Forces and potentials from energy bounds for ¹A₁ and ³A₁ in BeH₃⁵⁺ (tall pyramid, R = 1.25 bohr)

Two electrons move in the continuum around fixed nuclei: H(1), H(2) and H(3) form an equilateral triangle of side R, and Be is 3R/2 from each of them, where R = 1.25. In atomic units Ĥ = h₁ + h₂ + 1/r₁₂, with h = −∇²/2 − 4/r_Be − 1/r_H(1) − 1/r_H(2) − 1/r_H(3). Energies omit the nuclear repulsion, 3·1/1.25 + 3·4/1.875 = 8.8. The point group is C3v, with Be at (0, 0, 0.74), H(1) at (0.72, 0, −0.99), H(2) at (−0.36, 0.63, −0.99) and H(3) at (−0.36, −0.63, −0.99). In each of the sectors ¹A₁ (totally symmetric) and ³A₁, the levels are E₀ ≤ E₁ ≤ …, with each multiplet counted once. What does an enclosure of E₀ prove about the exact state?

Bounds are rounded outwards (lower ones and ρ down, upper ones up), and the factor 2λ + 2c − s is rounded up. Relative widths come from the printed numbers.

Certified lower bounds on the levels of h include −9.607 (1a₁), −4.658 (2a₁), −3.174 (3a₁) and −3.109 (4a₁). Their sums bound the levels of Ĥ, as the repulsion is positive. Bazley's projection, 1/r₁₂ ≥ (Q r₁₂ Q)⁻¹ with Q spanned by the pairs of 34 orbitals, restores part of it:

sector | some low configurations without repulsion | Bazley's E₀ ≥ | Bazley's E₁ ≥
¹A₁ | (1a₁)² −19.214, 1a₁ 2a₁ −14.265, 1a₁ 3a₁ −12.781 | −17.093 | −13.552
³A₁ | 1a₁ 2a₁ −14.265, 1a₁ 3a₁ −12.781, 1a₁ 4a₁ −12.716 | −13.596 | −12.049

A normalized ψ of K correlated Gaussians has λ = ⟨Ĥ⟩ and r = (Ĥ − λ)ψ. Even with half its kinetic energy, h is certified to stay above −19.7. So with T the electrons' kinetic energy and any s > 0, Ĥ + c ≥ (T + s)/2 for c = 39.4 + s/2. Given ρ ≤ E₁ and μ ≥ ⟨r|(Ĥ + c)⁻¹|r⟩, the weighted Temple inequality bounds λ − E₀ by ε = μ(ρ + c)/(ρ − λ). Where Bazley's bound on E₀ is closer, ε is the distance to that. The part χ of ψ orthogonal to the exact state lies above ρ and has ⟨χ|Ĥ − E₀|χ⟩ ≤ ε, so ‖χ‖² ≤ b = ε/(ρ − λ) and ⟨χ|T|χ⟩ ≤ τ = 2ε + (2λ + 2c − s)b. By hydrogen's inequality ⟨χ|1/r|χ⟩ ≤ ‖χ‖‖∇χ‖, its 1/r₁₂ is at most √(bτ), and its Σ1/r over both electrons twice that. For an operator A ≥ 0, √⟨A⟩ obeys the triangle inequality, so the exact mean lies between the two values (√⟨ψ|A|ψ⟩ ± √⟨χ|A|χ⟩)², once the larger is divided by 1 − b. Each step is rounded outwards, with μ covering the rounding of λ, and each ± has one more unit in its last digit for the rounding of the root before it.

¹A₁ has ρ = −13.552, s = 10 and c = 44.4. Some smaller bases give:

K | λ | μ | ε | b | τ | √(T in ψ) ± √τ | exact T
16 | −16.8730 | 0.00317 | 0.0295 | 0.00889 | 0.460 | 3.687 ± 0.680 | [9, 20]
32 | −16.87423 | 0.000338 | 0.00314 | 0.000946 | 0.0490 | 3.687 ± 0.223 | [11.9, 15.4]
64 | −16.874354 | 1.77×10⁻⁵ | 0.000165 | 4.97×10⁻⁵ | 0.00257 | 3.6868 ± 0.0508 | [13.22, 13.98]

At K = 128 (57 s), λ = −16.8743602 and μ = 2.05×10⁻⁶. Rounding up, ε = 0.0000191, b = 0.0000191/3.3223602 = 5.75×10⁻⁶, τ = 2·0.0000191 + 45.06·5.75×10⁻⁶ = 0.000298 and √(bτ) = 4.14×10⁻⁵.

A | mean in ψ | its root ± √(bound in χ) | exact mean | relative width
T | 13.59240 | 3.6868 ± 0.0174 | [13.46, 13.73] | 2.0%
1/r₁₂ | 2.181093 | 1.47685 ± 0.00645 | [2.162, 2.201] | 1.8%
Σ1/r_Be | 7.351950 | 2.71145 ± 0.00911 | [7.302, 7.402] | 1.4%
Σ1/r_H(1) | 1.080018 | 1.03924 ± 0.00911 | [1.061, 1.100] | 3.6%

³A₁ has ρ = −12.049, s = 10 and c = 44.4. Some smaller bases give:

K | λ | μ | ε | b | τ | √(T in ψ) ± √τ | exact T
16 | −13.582 | 0.00878 | 0.014 | 0.00914 | 0.500 | 3.072 ± 0.709 | [5.5, 14.5]
32 | −13.5856 | 0.00114 | 0.0104 | 0.00677 | 0.371 | 3.072 ± 0.611 | [6.0, 13.7]
64 | −13.58612 | 9.95×10⁻⁵ | 0.00210 | 0.00137 | 0.0750 | 3.072 ± 0.275 | [7.8, 11.3]

At K = 128 (61 s), λ = −13.586158 and μ = 9.48×10⁻⁶. Rounding up, ε = 0.000200, b = 0.000200/1.537158 = 0.000131, τ = 2·0.000200 + 51.63·0.000131 = 0.00717 and √(bτ) = 0.000970.

A | mean in ψ | its root ± √(bound in χ) | exact mean | relative width
T | 9.43798 | 3.0721 ± 0.0848 | [8.9, 10.0] | 12%
1/r₁₂ | 0.64437 | 0.8027 ± 0.0313 | [0.59, 0.70] | 17%
Σ1/r_Be | 4.69224 | 2.1662 ± 0.0442 | [4.50, 4.89] | 8.3%
Σ1/r_H(1) | 1.63318 | 1.2780 ± 0.0442 | [1.52, 1.75] | 14%

The total energy E is E₀ ∈ [λ − ε, λ] plus the centres' own 8.8. The virial theorem gives the force on a uniform stretch, −R dE/dR = E + ⟨T⟩:

state | E | E + ⟨T⟩ | dE/dR | the frame tends to
¹A₁ | [−8.0744, −8.0743] | [5.3856, 5.6557] | [−4.53, −4.30] | expand
³A₁ | [−4.7864, −4.7861] | [4.1136, 5.2139] | [−4.18, −3.29] | expand

The exact means are ordered as follows.
T: ³A₁ < ¹A₁
1/r₁₂: ³A₁ < ¹A₁
Σ1/r_Be: ³A₁ < ¹A₁
Σ1/r_H(1): ¹A₁ < ³A₁